An organic radical with 7 nuclei, in a field

An electron spin 1/2 has H = 40 Sᶻ + Σ A S·I (model values, MHz) with 1 × ¹³C (I = 1/2, A = 50) and 6 × ¹H (I = 1/2, A = 4). Bound the lowest energy E at M = Sᶻ + Σ Iᶻ = −2, 0 and 1.

Bounds are rounded outwards (lower ones down, upper ones up), and the pieces' minima and the coefficients in Hψ/ψ are rounded down. Gains and percentages come from the printed bounds.

A star of bonds has no sign problem, so by Perron–Frobenius each group's total spin K is maximal in the lowest state, K = (1/2, 3). Give each a piece A S·K + βSᶻ − μm, with m = Sᶻ + Kᶻ. These sum to H − μM if Σβ = 40 + μ, and then E ≥ μM + the sum of their minima. Their lower Breit–Rabi levels are −A/4 − μm − ½√(A²(K+½)² + 2Aβm + β²), or AK/2 ± β/2 − μm in the stretched states m = ±(K+½). With μ = 0, β = (40, 0) gives E ≥ −44.516 − 8.000 = −52.516 at every M.

Barta's bound is E ≥ min Hψ/ψ for any ψ > 0, with the off-diagonal elements made negative. View a group as 2K qubits with n up, and take ψ = Π zⁿ. To the diagonal energy, flip-flops add −Σ|A|z(2K − n)/2 with the electron up, and −Σ|A|n/(2z) with it down.

M = −2. The basis state Sᶻ = −1/2, Kᶻ = (1/2, −2) gives E ≤ −(40 + 50×1/2 − 4×2)/2 = −28.5. With μ = −2.2 the minima are:
  A = 50, β = 23.8, at m = 0: −12.5 − ½√(50² + 23.8²) ≥ −40.188
  A = 4, β = 14, at m = −5/2: −1 − 5.5 − ½√(14² − 280 + 14²) ≥ −11.792
So E ≥ −40.188 − 11.792 + 4.4 = −47.58. With z = (1.68, 0.752), Hψ/ψ is at least:
  electron up, Σn = 1: −49.524 + 67n₁ + 3.504n₂, least at (0, 1): −46.02
  electron down, Σn = 2: −1.5 − 39.881n₁ − 4.66n₂, least at (1, 1): −46.041
So E ≥ −46.041 by Barta. Diagonalizing 4 states certifies [−42.6980, −42.6979], with ⟨Kᶻ⟩ ≈ (0.26, −2.00).

M = 0. The basis state Sᶻ = −1/2, Kᶻ = (1/2, 0) gives E ≤ −(40 + 50×1/2)/2 = −32.5. With μ = −1 the minima are:
  A = 50, β = 31, at m = 0: −12.5 − ½√(50² + 31²) ≥ −41.916
  A = 4, β = 8, at m = −1/2: −1 − 0.5 − ½√(14² − 32 + 8²) ≥ −9.050
So E ≥ −41.916 − 9.050 = −50.966. With z = (1.84, 1.84), Hψ/ψ is at least:
  electron up, Σn = 3: −66.58 + 71n₁ + 5.68n₂, least at (0, 3): −49.54
  electron down, Σn = 4: −1.5 − 38.587n₁ − 3.087n₂, least at (1, 3): −49.348
So E ≥ −49.54 by Barta. Diagonalizing 4 states certifies [−45.2831, −45.2830], with ⟨Kᶻ⟩ ≈ (0.30, 0.0004).

M = 1. The basis state Sᶻ = −1/2, Kᶻ = (1/2, 1) gives E ≤ −(40 + 50×1/2 + 4×1)/2 = −34.5. With μ = −1 the minima are:
  A = 50, β = 31, at m = 0: −12.5 − ½√(50² + 31²) ≥ −41.916
  A = 4, β = 8, at m = −1/2: −1 − 0.5 − ½√(14² − 32 + 8²) ≥ −9.050
So E ≥ −41.916 − 9.050 − 1 = −51.966. With z = (1.95, 2.76), Hψ/ψ is at least:
  electron up, Σn = 4: −80.37 + 73.75n₁ + 7.52n₂, least at (0, 4): −50.29
  electron down, Σn = 5: −1.5 − 37.821n₁ − 2.725n₂, least at (1, 4): −50.221
So E ≥ −50.29 by Barta. Diagonalizing 4 states certifies [−46.5007, −46.5006], with ⟨Kᶻ⟩ ≈ (0.32, 1.00).

Each bound's distance from the upper end of E's enclosure, relative to that end's gain below the basis state. The last two bounds optimize a log ψ that is quadratic in the n's:
M | gain | pieces | Barta | quadratic, lower | quadratic, upper
−2 | 14.1979 | 34% | 24% | −42.6980 (<0.01%) | −42.6979 (<0.01%)
0 | 12.783 | 44% | 33% | −45.2831 (<0.01%) | −45.2830 (<0.01%)
1 | 12.0006 | 46% | 32% | −46.5007 (<0.01%) | −46.5006 (<0.01%)